Raising a lower bound a few pairs of Majorana operators at a time: the out-of-plane π electrons of the molecule OC=C=[SiH2] with its O–H5 bond stretched to 2.00 Å

The molecule C₂H₄OSi (SMILES OC=C=[SiH2], with its heavy atoms numbered from the left), with its O–H5 bond stretched from 0.97 to 2.00 Å. Bond lengths in Å: C2–C3 1.32. We keep 4 electrons in 3 atom-centred combinations of RHF/6-31G orbitals, and freeze the other 34. They are 1 = p(O), 2 = p(C2), 3 = p(C3).

Let a_p and b_p remove an up and a down electron from orbital p, and E_pq = a_p†a_q + b_p†b_q. Then H = Σ h_pq E_pq + ½ Σ (pq|rs) (E_pq E_rs − δ_qr E_ps) is defined by these rounded integrals, with h_pq = h_qp and (pq|rs) = (qp|rs) = (rs|pq). Any others are set to zero. That can drop small repulsion integrals, apart from their mean field, which we add to h. With that and the rounding, this H is only a model of the active space. Energies are in millihartree.
h11 = −1715, h22 = −1352, h33 = −1179, h12 = −115, h13 = 1, h23 = −134
(11|11) = 795, (11|22) = 336, (11|33) = 206, (22|22) = 635, (22|33) = 331, (33|33) = 596
(12|12) = 3, (23|23) = 6
(11|12) = −8, (11|13) = 10, (11|23) = −7, (22|12) = −5, (22|13) = 3, (22|23) = −15, (33|12) = −5, (33|13) = 7, (33|23) = −13

Number the spin orbitals so that c_p = a_p and c_(p+3) = b_p. Take the Majorana operators x_j = c_j† + c_j and w_j = c_j† − c_j, the second without its usual factor of i, to keep everything real. They all anticommute, and x_j† = x_j, w_j† = −w_j, x_j² = 1 and w_j² = −1. The occupation of spin orbital j is (1 − x_j w_j)/2. Then H is the average of this sum and its image under the exchange of up and down, j ↔ j + 3:
−2871 + 777 x1w1 + 126.5 x1w2 − 12.5 x1w3 − 126.5 w1x2 + 12.5 w1x3 + 372 x2w2 + 155 x2w3 − 155 w2x3 + 347 x3w3 + 166.5 x1w1x2w2 − 3.5 x1w1x2w3 + 3.5 x1w1w2x3 + 103 x1w1x3w3 + 198.75 x1w1x4w4 − 4 x1w2x4w4 + 5 x1w3x4w4 + 4 w1x2x4w4 − 5 w1x3x4w4 + 168 x1w1x5w5 − 3.5 x1w1x5w6 + 3.5 x1w1w5x6 + 103 x1w1x6w6 + 1.5 x1x2w2w3 − 2.5 x1w2x3w3 + 0.75 x1w2x4w5 − 1.5 x1w2w4x5 − 2.5 x1w2x5w5 − 2.5 x1w2x6w6 + 1.5 x1w3x5w5 + 3.5 x1w3x6w6 − 1.5 w1x2w2x3 + 2.5 w1x2x3w3 + 0.75 w1x2w4x5 + 2.5 w1x2x5w5 + 2.5 w1x2x6w6 − 1.5 w1x3x5w5 − 3.5 w1x3x6w6 + 162.5 x2w2x3w3 + 158.75 x2w2x5w5 − 7.5 x2w3x5w5 + 7.5 w2x3x5w5 + 165.5 x2w2x6w6 + 1.5 x2w3x5w6 − 3 x2w3w5x6 − 6.5 x2w3x6w6 + 1.5 w2x3w5x6 + 6.5 w2x3x6w6 + 149 x3w3x6w6

E₀ is the lowest energy of this finite-basis H for N↑ = 2 up and N↓ = 2 down electrons. ⟨H⟩ is linear in the moments, the expectation values of products of Majorana operators. As H is real, we can take the state to be real. Then products that are minus their own adjoint have moment zero, and so do those that change N↑ by an odd number. We also average the state over the exchange, so that images have the same moment. Minimizing ⟨H⟩ over all values of the moments that meet a chosen set of necessary conditions is a semidefinite program, and gives a lower bound (the moment or sum-of-squares hierarchy, or bootstrap).

The conditions that we impose are:
- Box bounds: every moment is within ±1.
- The square O†O has ⟨O†O⟩ ≥ 0 for every real combination O of the operators in a chosen basis, so that their moment matrix ⟨A†B⟩ is positive semidefinite. The basis can hold 1 and any product of two Majorana operators. The matrix has two blocks: mixed, for those that change N↑ by one, and same-spin, for the others. A moment enters the program when it first appears in H or in a condition, so a larger basis can bring new unknowns. So we test a candidate on the known part of its matrix, leaving out the operators whose products with it are new moments.
- Sum rules: ⟨(2N↑ − 4)P⟩ = ⟨(2N↓ − 4)P⟩ = 0 for every operator P that the basis can hold, where 2N↑ = 3 − x1w1 − x2w2 − x3w3 and 2N↓ = 3 − x4w4 − x5w5 − x6w6.

This H is small enough to diagonalize, so we do that first. To make a trial state, we take the main kets of the exact lowest state, and optimize and round their amplitudes. This trial state, which we don't normalize, gives an upper bound. Its kets give the occupations of the spin orbitals, whose creators stand in that order.
ψ = 20|101110⟩ + 20|110101⟩ + 18|101101⟩ + 10|110110⟩ + 7|011110⟩ + 7|011101⟩ + 7|110011⟩ + 7|101011⟩ + |011011⟩
Its energy is U ≈ −4026.758. By the gap we mean U minus the lower bound, and by a gain or loss a rise or fall of the lower bound. We also use E₀ to judge our progress and decide when to stop.

We start with these operators in the basis:
Block same-spin: 1
The bound is then −4701.

At each step we look for single operators or small groups that would rule out the current minimizer, and shortlist them, mainly by cheap estimates that use ψ. We try each candidate by solving again, and keep the one that raises the bound most per operator. Those that we show or work through are picked afterwards: the winner, and a sample that favours large gains and violations. Choices are made before rounding, and ties or very near ties are broken arbitrarily. Gains, losses and computed bounds follow from the rounded gaps, so a very small gain or loss shows as zero. Moments, matrix entries, weights and other diagnostics are each rounded from unrounded values, so they can disagree in the last digits, or show as zero when small. Numbers are computed in floating point unless they are called proved. Proved bounds are rounded outwards, and the windows between them come from the printed numbers. By the minimizer we mean the optimal moments, taken near their analytic centre if they aren't unique.

In tables, O combines the new operators, and perhaps some already in the basis, so that its square has a negative average at the minimizer.

Steps 1 to 5, showing only what we keep:
step | gap | add | O | ⟨O†O⟩ | in ψ | gain
1 | 674 | x1w1, x1x2, x4w4 | x1w1 + 0.9 x4w4 + 0.5 x1x2 + 0.9 | −3.3 | 0.85 | 336
2 | 338 | w2w3, x3w3, x6w6 | x3w3 + 0.9 x6w6 + 0.5 w2w3 + 0.8 | −3.1 | 0.68 | 250
3 | 87.6 | w1w2 | x1w1 + 0.4 x1x2 − 0.4 w1w2 + 0.7 | −0.094 | 0.063 | 35.6
4 | 52.0 | w2x3, x5w6, w5x6 | w2x3 − 0.6 x5w6 + 0.6 w5x6 − 0.9 | −2.6 | 1.7 | 20.6
5 | 31.4 | x1w3 | x1w3 + 0.8 x4w4 + 0.6 x1x2 | −0.58 | 0.51 | 3.4

The dual solution is a certificate: it writes ⟨H⟩ as the bound plus nonnegative terms, such as weighted squares. A term's slack is its value in ψ, so the slacks add up to the gap and show where the bound, or ψ, falls short. In a tight certificate, an operator's square can therefore have a large weight only if the operator nearly annihilates ψ. A certificate's split into squares isn't unique, so squares that we quote in different places can come from different splits.

Step 6. The gap is 28.02. We try 22 candidates.
Terms with most slack, taking at most one from each block: the square of x1w1 + 0.49 x4w4 + 0.38 x1x2 + 1.2 + … with weight 176 has 11; 1.5(1 + ⟨x2w3x5w6⟩) has 2.7.
The off-diagonal moments that lower the minimizer's energy most, relative to ψ, are ⟨w1x3x4w4⟩ = 1 (0.29 in ψ; coefficient −5 in ⟨H⟩, counting every term with this moment), ⟨x2w3x5w6⟩ = −1 (0.82 in ψ; coefficient 1.5 in ⟨H⟩), ⟨x1w2x4w4⟩ = 1 (0.36 in ψ; coefficient −4 in ⟨H⟩) and ⟨w1x2x4w4⟩ = −1 (−0.36 in ψ; coefficient 4 in ⟨H⟩).
As a check, we then solve for each operator not yet in block same-spin, with these gains: x1w2 → 0.97; x1x3 → 0.11; w1x2 → 0.97; w1x3 → 3.02; w1w3 → 2.54; x2w2 → 0.00; x2x3 → 2.29; x2w3 → 2.80; x4x5 → 0.01; x4w5 → 0.77; x4x6 → 0.01; x4w6 → 1.02; w4x5 → 0.77; w4w5 → 0.02; w4x6 → 2.62; w4w6 → 0.00; x5w5 → 0.00; x5x6 → 0.86; w5w6 → 0.44.
The best of these is also the best of our candidates. We keep w1x3.

Step 7. The gap is 25.00. We try 23 candidates, and show 9.
(a) The minimizer has ⟨x2w3x5w6⟩ = −1 (0.82 in ψ; coefficient 1.5 in ⟨H⟩) and ⟨x2w3⟩ = −0.82. For O = x2w3 + x5w6 + 0.9,
⟨O†O⟩ = 2.81 + 2⟨x2w3x5w6⟩ + 3.6⟨x2w3⟩ = 2.81 − 2.00 − 2.95 = −2.14, against 1.4 in ψ.
Adding x2w3 gains 2.71.
(b) The minimizer has ⟨w1x2x4w4⟩ = −1 (−0.36 in ψ; coefficient 4 in ⟨H⟩) and ⟨x1w1⟩ = −0.80. For O = w1x2 + 0.8 x4w4 + 0.6 x1x2,
⟨O†O⟩ = 2 + 1.6⟨w1x2x4w4⟩ + 1.2⟨x1w1⟩ = 2.00 − 1.60 − 0.96 = −0.56, against 0.38 in ψ.
Adding w1x2 would bring in the new moments ⟨w1x2x5w6⟩ and ⟨w1x2w5x6⟩. It gains 0.97.
Gains from other candidates: x1w2 → 0.97; w1w3 → 2.60; x4x6 → 0.02; w4x5 → 0.77; x2x5, x2w6 and w3w6 → 2.00; x2x5, w3x5 and w3w6 → 2.00; x2w6, w3x5 and w3w6 → 2.00.
We keep x2w3.

If a square averages to −v at the minimizer, forcing it up to zero should raise the bound by about kv²/2, where k is its stiffness. A new operator often gains more than that, since it allows other squares too. One extra solve gives the stiffness of every square: 1/k = gᵀ(∇²Φ)⁻¹g, where g is the gradient of that average with respect to the independent moments, and Φ = −μ Σ log det is the interior-point solver's barrier, summed over the blocks and scalar inequalities, at the central path's point with μ = gap/200. These estimates can be a poor guide, so we leave them out at steps where box bounds account for much of the gap.

Step 8. The gap is 22.29. We try 23 candidates, and show 9.
The minimizer has ⟨x1w2w4x5⟩ = 1 (−0.09 in ψ; coefficient −1.5 in ⟨H⟩), ⟨w1x2x4w4⟩ = −1 (−0.36 in ψ; coefficient 4 in ⟨H⟩), ⟨x1w1⟩ = −0.81 and ⟨x1w2⟩ = −0.40. For O = w1x2 − 0.9 x4w5 + 0.8 x4w4 − 0.6 w4w5,
⟨O†O⟩ = 2.81 − 1.8⟨x1w2w4x5⟩ + 1.6⟨w1x2x4w4⟩ + 1.08⟨x1w1⟩ + 0.96⟨x1w2⟩ = 2.81 − 1.80 − 1.60 − 0.87 − 0.38 = −1.84, against 1.1 in ψ.
Adding w1x2, x4w5 and w4w5 would bring in 9 new moments, and give the enlarged matrix the lowest eigenvalue −0.76, whose eigenvector's square has stiffness 23, which suggests a gain of 6.6. They gain 4.37, and separately they gain 0.98, 0.78 and 0.14.
Other candidates:
add | lowest eigenvector of the enlarged matrix | eigenvalue −v | eigenvector's square in ψ | k | kv²/2 | gain
x1w2 | 0.7 x1w2 − 0.6 x4w4 + 0.3 w1w2 + 0.2 w2w3 + … | −0.41 | 0.13 | 6.4 | 0.54 | 0.98
x1w2, w1x2, w4x5 | 0.5 w4x5 − 0.5 x1w2 + 0.5 w1x2 + 0.4 x4w4 + … | −1.2 | 0.52 | 10 | 7.2 | 6.33
w1x2 | 0.7 w1x2 + 0.6 x4w4 + 0.3 x1x2 − 0.2 x6w6 + … | −0.39 | 0.13 | 7.7 | 0.59 | 0.98
w1x2, x4w5, w4x5 | 0.6 w1x2 − 0.4 x4w5 + 0.4 w4x5 + 0.4 x1w1 + … | −1.2 | 0.54 | 11 | 7.9 | 6.49
w1w3 | 0.5 w1w3 − 0.4 x3w3 + 0.4 x1w3 + 0.3 x2w3 + … | −0.038 | 0.033 | 370 | 0.27 | 2.38
x2x3 | 0.5 x2x3 + 0.5 x2w3 − 0.4 x3w3 + 0.3 w2x3 + … | −0.039 | 0.027 | 660 | 0.50 | 1.35
w4x6 | 0.5 x2w3 + 0.4 x5w6 + 0.3 w2x3 − 0.2 w4x6 + … | −0.020 | 0.020 | 350 | 0.07 | 0.63
x1w4, w2x4, w2x5 | 0.7 x1w4 − 0.5 w2x4 + 0.5 w2x5 | −0.41 | 0.81 | 21 | 1.8 | 0.88
We keep w1w3.

Step 9. The gap is 19.91. We try 23 candidates, and show 9.
(a) The minimizer has ⟨x1w2w4x5⟩ = 1 (−0.09 in ψ; coefficient −1.5 in ⟨H⟩) and ⟨x1w2x4w4⟩ = 1 (0.36 in ψ; coefficient −4 in ⟨H⟩). For O = x4w5 − 0.7 x1w1 − 0.7 w1x2,
⟨O†O⟩ = 1.98 − 1.4⟨x1w2x4w4⟩ − 1.4⟨x1w2w4x5⟩ = 1.98 − 1.40 − 1.40 = −0.82, against 1.6 in ψ.
Adding w1x2 and x4w5 would bring in 6 new moments. They gain 3.21, and separately they gain 0.98 and 0.77.
(b) The minimizer has ⟨x1w2x4w5⟩ = −1 (0.09 in ψ; coefficient 0.75 in ⟨H⟩), ⟨x1w1x2w2⟩ = −0.26 and ⟨w1x2x4w4⟩ = −1. For O = x4w4 − x4w5 − 0.9 x1w2 + 0.9 w1x2,
⟨O†O⟩ = 3.62 − 1.8⟨x1w2x4w4⟩ + 1.8⟨w1x2x4w4⟩ + 1.8⟨x1w2x4w5⟩ − 1.8⟨x1w2w4x5⟩ − 1.62⟨x1w1x2w2⟩ = 3.62 − 1.80 − 1.80 − 1.80 − 1.80 + 0.42 = −3.16, against 3.0 in ψ.
Adding x1w2, w1x2 and x4w5 would bring in 6 new moments. They gain 6.34, and separately they gain 0.98, 0.98 and 0.77.
Gains from other candidates: x1w2 and w4x5 → 3.20; w1x2 → 0.98; w1x2 and w4x5 → 3.85; x2x3 → 1.34; x4w6 → 1.87; w4x5 → 0.78; x1w4, w2x4 and w2x5 → 0.88.
We keep x1w2, w1x2 and x4w5. To see why x1w2 and w1w2 go together, note that x1w2|101110⟩ = −w1w2|101110⟩. So this ket of ψ is annihilated by x1w2 + w1w2. Its square averages to 0.28 in ψ, against 1.0 for x1w2 alone. The new certificate has x1w2 in the square of w1w2 + 0.96 x1w2 + 0.89 w1x2 + 0.87 x1x2 + …, with weight 243.

Step 10. The gap is 13.57. We try 23 candidates, and show 9.
(a) The minimizer has ⟨w1x2w4x5⟩ = −1 (0.09 in ψ; coefficient 0.75 in ⟨H⟩), ⟨w1x2⟩ = 0.40 and ⟨x2w3⟩ = −0.82. For O = w1x2 + 0.8 w4x5 + 0.6 w1w3 − 0.5,
⟨O†O⟩ = 2.25 + 1.6⟨w1x2w4x5⟩ + 1.2⟨x2w3⟩ − 1.8⟨w1x2⟩ = 2.25 − 1.60 − 0.98 − 0.72 = −1.05, against 0.68 in ψ.
Adding w4x5 would bring in the new moments ⟨x1w3w4x5⟩ and ⟨w1x3w4x5⟩, and give eigenvalue −0.63 and stiffness 16, so we expect 3.2. It gains 2.05.
(b) For O = x2x5 + 0.8 w1w4 + 0.6 w3x5,
⟨O†O⟩ = 2 + 1.6⟨w1x2w4x5⟩ + 1.2⟨x2w3⟩ = 2.00 − 1.60 − 0.98 = −0.58, against 1.1 in ψ.
Adding w1w4, x2x5 and w3x5 would give eigenvalue −0.29 and stiffness 15, so we expect 0.63. They gain 0.33.
Gains from other candidates: x1x3 → 0.16; x2x3 → 1.60; x4w6 → 1.75; w4x6 → 0.56; x1x5, w1x5 and x2w4 → 0.32; w1w4, x2x5 and x2w6 → 0.33; w1x5, w1w6 and x2w4 → 0.33.
We keep w4x5.

Step 11. The gap is 11.52. We try 18 candidates, and show 8.
Terms with most slack: the square of x1w1 + 0.63 x4w4 − 0.49 w1w2 + 1.23 + … with weight 126 has 6.9.
Off the diagonal, the energy is lowered most by ⟨x1w2⟩ = −0.395 (−0.384 in ψ; coefficient 126.5 in ⟨H⟩), ⟨w1x2⟩ = 0.395 (0.384 in ψ; coefficient −126.5 in ⟨H⟩), ⟨x2w3w5x6⟩ = −0.53 (−0.82 in ψ; coefficient −3 in ⟨H⟩) and ⟨w2x3x5w5⟩ = 0.05 (0.16 in ψ; coefficient 7.5 in ⟨H⟩).
add | eigenvector | −v | in ψ | k | kv²/2 | gain
x2x3 | 0.5 x2x3 + 0.4 x2w3 + 0.4 w2x3 − 0.4 x3w3 + … | −0.028 | 0.0073 | 1800 | 0.71 | 1.11
x4x5, w4w5, w4w6 | 0.4 w4x5 + 0.4 w1x2 − 0.3 x1w3 − 0.3 x4w5 + … | −0.045 | 0.049 | 140 | 0.14 | 0.92
x4x5, w4w5, x5w5 | 0.4 w1x2 − 0.4 w4w5 + 0.4 x4x5 − 0.3 x1w3 + … | −0.046 | 0.050 | 200 | 0.21 | 0.86
x4x6 | 0.6 w5x6 + 0.4 w2x3 − 0.3 w1x2 + 0.3 x4x6 + … | −0.012 | 0.12 | 260 | 0.02 | 0.10
x4w6 | 0.4 w1x2 + 0.4 w4x5 − 0.4 x4w6 − 0.3 x1w2 + … | −0.044 | 0.050 | 160 | 0.15 | 0.88
w4w6 | 0.5 x5w6 + 0.5 x2w3 + 0.4 w4w6 − 0.3 x1w3 + … | −0.015 | 0.049 | 78 | 0.01 | 0.00
x5x6 | 0.5 x6w6 − 0.4 x5x6 − 0.4 x5w6 − 0.3 x2w3 + … | −0.030 | 0.010 | 710 | 0.32 | 0.94
w5w6 | 0.6 x6w6 + 0.5 w5w6 + 0.3 x3w3 + 0.2 w5x6 + … | −0.0091 | 0.018 | 310 | 0.01 | 0.02
We keep x2x3. Note that x2x3|101110⟩ = −w2w3|101110⟩. So this ket of ψ is annihilated by x2x3 + w2w3. Its square averages to 0.28 in ψ, against 1.0 for x2x3 alone. The new certificate has x2x3 in the square of x2x3 + 0.88 x2w3 + 0.84 w2x3 + 0.67 w2w3 − 0.39 x3w3 + …, with weight 163, and its cross terms with x2x3 supply 128 of the coefficient 155 of ⟨x2w3⟩ in ⟨H⟩.

Step 12. The gap is 10.41. We try 16 candidates.
As a check, we then solve for each operator not yet in block same-spin, with these gains: x1x3 → 0.48; x2w2 → 0.00; x4x5 → 0.01; x4x6 → 0.00; x4w6 → 0.96; w4w5 → 0.01; w4x6 → 0.45; w4w6 → 0.00; x5w5 → 0.00; x5x6 → 0.02; w5w6 → 0.02.
The best of these is also the best of our candidates. We keep x4w6.

Step 13. The gap is 9.45. We try 13 candidates, and show 5.
Gains from some candidates: x1x3 → 0.43; x4x6, x5x6 and w5w6 → 0.39; w4w5 → 0.00; w4x6 → 0.29; w4w6 → 0.00.
A larger group can help where its members can't. So when progress is slow, we may also add many of a block's operators at once, and repeatedly drop those that the certificate needs least. Of the groups along the way that are small enough for one step (never over 14) and keep over 15% of the gain that the pruning starts with, we take the one that gains most per operator. Blocks that lack fewer than four operators are left out. A dash means that the operators added gain too little to be worth pruning, or that pruning left no such group.
block | missing operators | gain from all | group left by pruning | its gain | per operator
same-spin | 10 | 0.54 | – | – | –
mixed | 36 | 9.28 | x1x4, x1w4, w1x4, w1w4 | 4.56 | 1.14
We keep x1x4, x1w4, w1x4 and w1w4.

Step 14. The gap is 4.89. We try 29 candidates, and show 10.
Terms with most slack: the square of x3w3 + 0.73 w2w3 + 0.42 x1w1 + 0.9 + … with weight 106 has 3.4.
Off the diagonal, the energy is lowered most by ⟨x1w2⟩ = −0.395 (−0.384 in ψ; coefficient 126.5 in ⟨H⟩), ⟨w1x2⟩ = 0.395 (0.384 in ψ; coefficient −126.5 in ⟨H⟩), ⟨x2w3w5x6⟩ = −0.55 (−0.82 in ψ; coefficient −3 in ⟨H⟩) and ⟨x2w3x5w6⟩ = 0.55 (0.82 in ψ; coefficient 1.5 in ⟨H⟩).
add | eigenvector | −v | in ψ | k | kv²/2 | gain
x1x3 | 0.6 x1x3 + 0.6 w1x3 + 0.3 x3w3 − 0.2 x2w3 + … | −0.0072 | 0.0093 | 890 | 0.02 | 0.17
w4w5 | 0.5 w4w5 + 0.5 x4w5 − 0.4 w2x3 − 0.3 x2w3 + … | −0.0076 | 0.0085 | 140 | <0.01 | 0.00
w4x6 | 0.4 x1w3 + 0.4 w1w3 − 0.3 w4x6 + 0.3 x5w6 + … | −0.020 | 0.010 | 58 | 0.01 | 0.11
w4w6 | 0.6 w4w6 + 0.5 x4w6 + 0.3 x2w3 − 0.3 w1x3 + … | −0.013 | 0.013 | 56 | <0.01 | 0.00
x1x5, x1w5 | 0.6 x1x4 + 0.6 x1w4 + 0.3 w1x4 + 0.3 w1w4 + … | −0.0038 | 0.00013 | 290000 | 2.1 | 0.85
w1x5 | 0.5 w1w4 + 0.5 w1x4 + 0.5 x1x4 + 0.03 w1x5 + … | −0.00046 | 0.0026 | 800000 | 0.08 | 0.07
w1w6 | 0.5 w1x4 + 0.5 w1w4 + 0.5 x1w4 − 0.024 w1w6 + … | −0.00041 | 0.0027 | 760000 | 0.06 | 0.06
x2x4 | 0.5 w1x4 + 0.5 x1x4 + 0.5 x1w4 + 0.03 x2x4 + … | −0.00046 | 0.0026 | 800000 | 0.08 | 0.07
x2x4, w2x4 | 0.6 x1x4 + 0.6 w1x4 + 0.3 x1w4 + 0.3 w1w4 + … | −0.0038 | 0.00013 | 290000 | 2.1 | 0.85
w2w4 | 0.5 x1w4 + 0.5 w1w4 + 0.5 w1x4 + 0.03 w2w4 + … | −0.00046 | 0.0026 | 800000 | 0.08 | 0.07
We keep x1x5 and x1w5.

Step 15. The gap is 4.04. We try 22 candidates, and show 6.
add | eigenvector | −v | in ψ | k | kv²/2 | gain
x1x3 | 0.6 x1x3 + 0.6 w1x3 − 0.2 x2w3 + 0.2 x3w3 + … | −0.0088 | 0.0079 | 2500 | 0.10 | 0.24
x4x5, w4w5, x5w5 | 0.4 x4x5 − 0.4 w4w5 − 0.3 w1x3 + 0.3 x4w4 + … | −0.023 | 0.0068 | 280 | 0.07 | 0.11
w4x6 | 0.4 w1w3 − 0.4 w4x6 + 0.3 x1w3 + 0.3 x1w1 + … | −0.029 | 0.010 | 69 | 0.03 | 0.17
w4w6 | 0.6 w4w6 + 0.5 x4w6 − 0.3 w1x3 + 0.3 x2w3 + … | −0.014 | 0.013 | 51 | <0.01 | 0.00
x1x6, w1x6, w1w6 | 0.7 x1w4 + 0.7 x1x4 + 0.2 x1x5 + 0.2 x1w5 + … | −0.0048 | 0.0019 | 6100 | 0.07 | 0.12
w1x6 | 0.7 x1w4 + 0.7 x1x4 + 0.2 x1x5 + 0.1 w1x6 + … | −0.0028 | 0.0026 | 12000 | 0.05 | 0.11
We keep x1x3.

Step 16. The gap is 3.80. We try 37 candidates, and show 7.
Gains from some candidates: w4x6 → 0.00; w4w6 → 0.00; x1x6 → 0.05; x1x6 and x1w6 → 0.08; x1x6, w1x5 and w1x6 → 0.06; x1w6, w1w5 and w1w6 → 0.06; x1w6, w3x4 and w3w4 → 0.05.
We again try pruning whole blocks.
block | missing operators | gain from all | group left by pruning | its gain | per operator
same-spin | 9 | 0.00 | – | – | –
mixed | 30 | 3.63 | x3x5, x3w5, x3x6, x3w6, w3x6, w3w6 | 3.28 | 0.55
We keep x3x5, x3w5, x3x6, x3w6, w3x6 and w3w6.

With 33 operators added, the bound is −4027.275 and the gap is 0.517. We stop here to keep the program small.

Gains from completing one block: same-spin → 0.181; mixed → 0.347.
Putting every allowed operator into the basis would leave a gap of 0.170.

To see which of the first 15 choices still matter, we take each out of the final basis in turn:
operators | gain when added | loss if removed now
x1w1, x1x2, x4w4 | 336 | 49.1
w2w3, x3w3, x6w6 | 250 | 53.1
w1w2 | 35.6 | 0.455
w2x3, x5w6, w5x6 | 20.6 | 18.74
x1w3 | 3.4 | 0.119
w1x3 | 3.02 | 3.00
x2w3 | 2.71 | 2.69
w1w3 | 2.38 | 0.236
x1w2, w1x2, x4w5 | 6.34 | 4.20
w4x5 | 2.05 | 1.014
x2x3 | 1.11 | 0.077
x4w6 | 0.96 | 0.077
x1x4, x1w4, w1x4, w1w4 | 4.56 | 4.65
x1x5, x1w5 | 0.85 | 0.894
x1x3 | 0.24 | 0.310

The sum-of-squares certificate for the conditions that we chose, rounded to rational numbers and verified in exact arithmetic, proves E₀ ≥ −4027.276. These are some of its main squares:
weight | operator | slack
158 | x1x4 + x1w4 + 0.37 w1x4 + 0.37 w1w4 + … | 0.09
112 | x3w3 + 0.85 w2w3 + 0.49 w2x3 + 0.42 + … | 0.23
64 | x1w1 − 0.74 w1w2 + 0.51 w1w3 − 0.5 x1w2 + … | 0.12
49 | x3x6 + 0.97 x3w6 + 0.7 x3w5 + 0.67 x3x5 + … | 0.03
14 | w1w3 − 0.97 x1w2 + 0.97 x1w3 − 0.89 w1w2 + … | 0.04
Note that x1x4|101110⟩ = −x1w4|101110⟩. So this ket of ψ is annihilated by x1x4 + x1w4. Its square averages to 0.28 in ψ, against 1.0 for x1x4 alone.
Note that x3w3|101101⟩ = −w2w3|110101⟩. These kets have amplitudes 18 and 20 in ψ, so they cancel in x3w3 + 0.9 w2w3. Its square averages to 0.27 in ψ, against 1.0 for x3w3 alone.
Note that w1w2|101110⟩ = −x1w2|101110⟩. So this ket of ψ is annihilated by w1w2 + x1w2. Its square averages to 0.28 in ψ, against 1.0 for w1w2 alone.

With the trial state, we have proved −4027.276 ≤ E₀ ≤ −4026.757, a window of 0.519. Our earlier diagonalization gave E₀ ≈ −4026.928, so the lower bound is off by 0.348 and the upper by 0.171.